Order of two Bloch levels at X in a tetragonal lattice with space group P4₁22

A particle in the infinite continuum has H = −∇² + V, with

V = 0.2 C₁ − 0.2 C₂
C₁ = cos x + cos y
C₂ = sin x sin z − sin y cos z

The coordinates are the phases bᵢ·r of the cell's reciprocal basis, so ∇² = ∂x² + ∂y² + 1.5∂z², with energies in units of ħ²b₁²/2m. Reciprocal vectors G = (h, j, l) have integer entries, and |G|² = h² + j² + 1.5l².

At Bloch vector k = (1/2, 0, 0), sector A is even under (x, y, z) → (−x, −y, z + π) and (−x, y, −z). Sector B is odd under (−x, −y, z + π) and (−x, y, −z). Bound their lowest levels, E_A and E_B, and Δ = E_B − E_A.

Bounds are rounded outwards (lower ones down, upper ones up). Percentages and bounds on Δ come from the printed numbers.

Term by term V ≥ −(0.2×2 + 0.2×2) = −0.8, and subdividing the cell proves V ≥ v = −0.49.

Sector A has symmetrized waves of kinetic energy 0.25, 1.25, 1.75, …, of which eleven are needed.

function | kinetic energy t | mean square
f₁ = cos(x/2) | 0.25 | 1/2
f₂ = cos(x/2) cos y | 1.25 | 1/4
f₃ = sin(x/2) sin z | 1.75 | 1/4
f₄ = cos(3x/2) | 2.25 | 1/2
f₅ = sin(x/2) cos y sin z | 2.75 | 1/8
f₆ = cos(x/2) sin y cos z | 2.75 | 1/8
f₇ = cos(3x/2) cos y | 3.25 | 1/4
f₈ = sin(3x/2) sin z | 3.75 | 1/4
f₉ = cos(x/2) cos 2y | 4.25 | 1/4
f₁₀ = sin(3x/2) cos y sin z | 4.75 | 1/8
f₁₁ = cos(x/2) sin 2y cos z | 5.75 | 1/8

C₁f₁ = (1/2) f₁ + f₂ + (1/2) f₄
C₂f₁ = (1/2) f₃ − f₆ + (1/2) f₈
Vf₁ = 0.1 f₁ + 0.2 f₂ − 0.1 f₃ + 0.1 f₄ + 0.2 f₆ − 0.1 f₈
C₁f₂ = (1/2) f₁ + (1/2) f₂ + (1/2) f₇ + (1/2) f₉
C₂f₂ = (1/2) f₅ + (1/2) f₁₀ − (1/2) f₁₁
Vf₂ = 0.1 f₁ + 0.1 f₂ − 0.1 f₅ + 0.1 f₇ + 0.1 f₉ − 0.1 f₁₀ + 0.1 f₁₁

So f₁ has energy θ = 0.25 + 0.1 = 0.35, and squared couplings (after normalization) w₂ = 0.2²/2 = 0.02, w₃ = 0.1²/2 = 0.005, w₄ = 0.1² = 0.01, w₆ = 0.2²/4 = 0.01 and w₈ = 0.1²/2 = 0.005. Orthogonal to f₁ and f₂, H ≥ t + v ≥ 1.75 − 0.49 = 1.26. So E = 0.3115 is a lower bound if the Schur complement of H − E on f₁ and f₂ is nonnegative. Each other function lowers that by at most the product of its couplings over t + v − E, which leaves 1/2 × [[a, b], [b, c]], with
a = 0.0385 − 0.005/0.9485 − 0.01/1.4485 − 0.01/1.9485 − 0.005/2.9485 ≥ 0.01949
c = 0.51925 − 0.0025/1.9485 − 0.005/2.4485 − 0.005/3.4485 − 0.0025/3.9485 − 0.0025/4.9485 ≥ 0.51333
b = 0.1
As a > 0 and ac ≥ b², E_A ≥ 0.3115. From above, f₁ + u f₂ has energy (0.35 + 0.2 u + 0.675 u²)/(1 + 0.5 u²), and u = −0.2 gives E_A ≤ 0.3304.

Sector B starts at t = 0.25, 1.25, 1.75, …, of which eleven are needed.

function | t | mean square
g₁ = sin(x/2) | 0.25 | 1/2
g₂ = sin(x/2) cos y | 1.25 | 1/4
g₃ = cos(x/2) sin z | 1.75 | 1/4
g₄ = sin(3x/2) | 2.25 | 1/2
g₅ = sin(x/2) sin y cos z | 2.75 | 1/8
g₆ = cos(x/2) cos y sin z | 2.75 | 1/8
g₇ = sin(3x/2) cos y | 3.25 | 1/4
g₈ = cos(3x/2) sin z | 3.75 | 1/4
g₉ = sin(x/2) cos 2y | 4.25 | 1/4
g₁₀ = cos(3x/2) cos y sin z | 4.75 | 1/8
g₁₁ = sin(x/2) sin 2y cos z | 5.75 | 1/8

C₁g₁ = −(1/2) g₁ + g₂ + (1/2) g₄
C₂g₁ = (1/2) g₃ − g₅ − (1/2) g₈
Vg₁ = −0.1 g₁ + 0.2 g₂ − 0.1 g₃ + 0.1 g₄ + 0.2 g₅ + 0.1 g₈
C₁g₂ = (1/2) g₁ − (1/2) g₂ + (1/2) g₇ + (1/2) g₉
C₂g₂ = (1/2) g₆ − (1/2) g₁₀ − (1/2) g₁₁
Vg₂ = 0.1 g₁ − 0.1 g₂ − 0.1 g₆ + 0.1 g₇ + 0.1 g₉ + 0.1 g₁₀ + 0.1 g₁₁

Here θ = 0.25 − 0.1 = 0.15, and w₂ = 0.2²/2 = 0.02, w₃ = 0.1²/2 = 0.005, w₄ = 0.1² = 0.01, w₅ = 0.2²/4 = 0.01 and w₈ = 0.1²/2 = 0.005. Keeping g₁ and g₂, with E = 0.1138 below 1.75 − 0.49:
a = 0.0362 − 0.005/1.1462 − 0.01/1.6462 − 0.01/2.1462 − 0.005/3.1462 ≥ 0.01951
c = 0.5181 − 0.0025/2.1462 − 0.005/2.6462 − 0.005/3.6462 − 0.0025/4.1462 − 0.0025/5.1462 ≥ 0.51258
b = 0.1
As a > 0 and ac ≥ b², E_B ≥ 0.1138. From above, g₁ + u g₂ has energy (0.15 + 0.2 u + 0.575 u²)/(1 + 0.5 u²), and u = −0.2 gives E_B ≤ 0.1304.

So far −0.2166 ≤ Δ ≤ −0.1811, which already puts B lower. Now let P project on a sector's n functions of least kinetic energy, listed above or not. Ritz's upper bound ignores the rest. Schur's lower bound keeps the couplings to them, but lowers V to −0.49 among them. Aronszajn's lowers W = V + 0.49 ≥ 0 to WP(PWP)⁻¹PW, and also bounds the second level, which Temple's inequality needs.

sector | n | Ritz (upper) | Schur | Aronszajn | Temple | (upper − best lower)/splitting | time
A | 1 | 0.350 | 0.288 | 0.294 | 0.245 | 28% | 5 ms
A | 3 | 0.327 | 0.312 | 0.313 | 0.301 | 7.1% | 4 ms
A | 7 | 0.3171 | 0.3155 | 0.3155 | 0.3125 | 0.81% | 4 ms
A | 16 | 0.315744 | 0.315730 | 0.315730 | 0.315654 | 0.0071% | 7 ms
A | 36 | 0.31573107 | 0.31573097 | 0.31573097 | 0.31573006 | 5.0×10⁻⁵% | 8 ms
B | 1 | 0.150 | 0.102 | 0.107 | 0.076 | 22% | 5 ms
B | 3 | 0.128 | 0.115 | 0.115 | 0.102 | 6.6% | 5 ms
B | 7 | 0.1192 | 0.1172 | 0.1172 | 0.1133 | 1.0% | 5 ms
B | 16 | 0.1174993 | 0.1174892 | 0.1174893 | 0.1174287 | 0.0050% | 7 ms
B | 36 | 0.11748999 | 0.11748987 | 0.11748987 | 0.11748872 | 6.1×10⁻⁵% | 8 ms

Hence −0.19824120 ≤ Δ ≤ −0.19824098, and B is lower. Among all the levels at this k (uncertified), E_A is band 2 and E_B is band 1.

First-order perturbation theory gives Δ = −0.2. Second order gives 0.35 − 0.02/1 − 0.005/1.5 − 0.01/2 − 0.01/2.5 − 0.005/3.5 ≈ 0.31624 for A, which is provably too high, by about 0.26% of |Δ|. For B it gives 0.15 − 0.02/1 − 0.005/1.5 − 0.01/2 − 0.01/2.5 − 0.005/3.5 ≈ 0.11624, which is provably too low, by about 0.63% of |Δ|.

Against E_A ≈ 0.315731, at n = 7 the Ritz value, 0.317061, is 0.001330 too high and the Schur bound, 0.315529, is 0.000202 too low. The omitted part of the state has mean kinetic energy 3.8 and mean potential −0.04 (uncertified), where the bound assumes −0.49. Giving every omitted function the least of their kinetic energies, 3.75, makes the Schur bound 0.315466, which multiplies its error by 1.3. Using the floor −0.8 instead makes the Schur bound 0.315354, which multiplies its error by 1.9.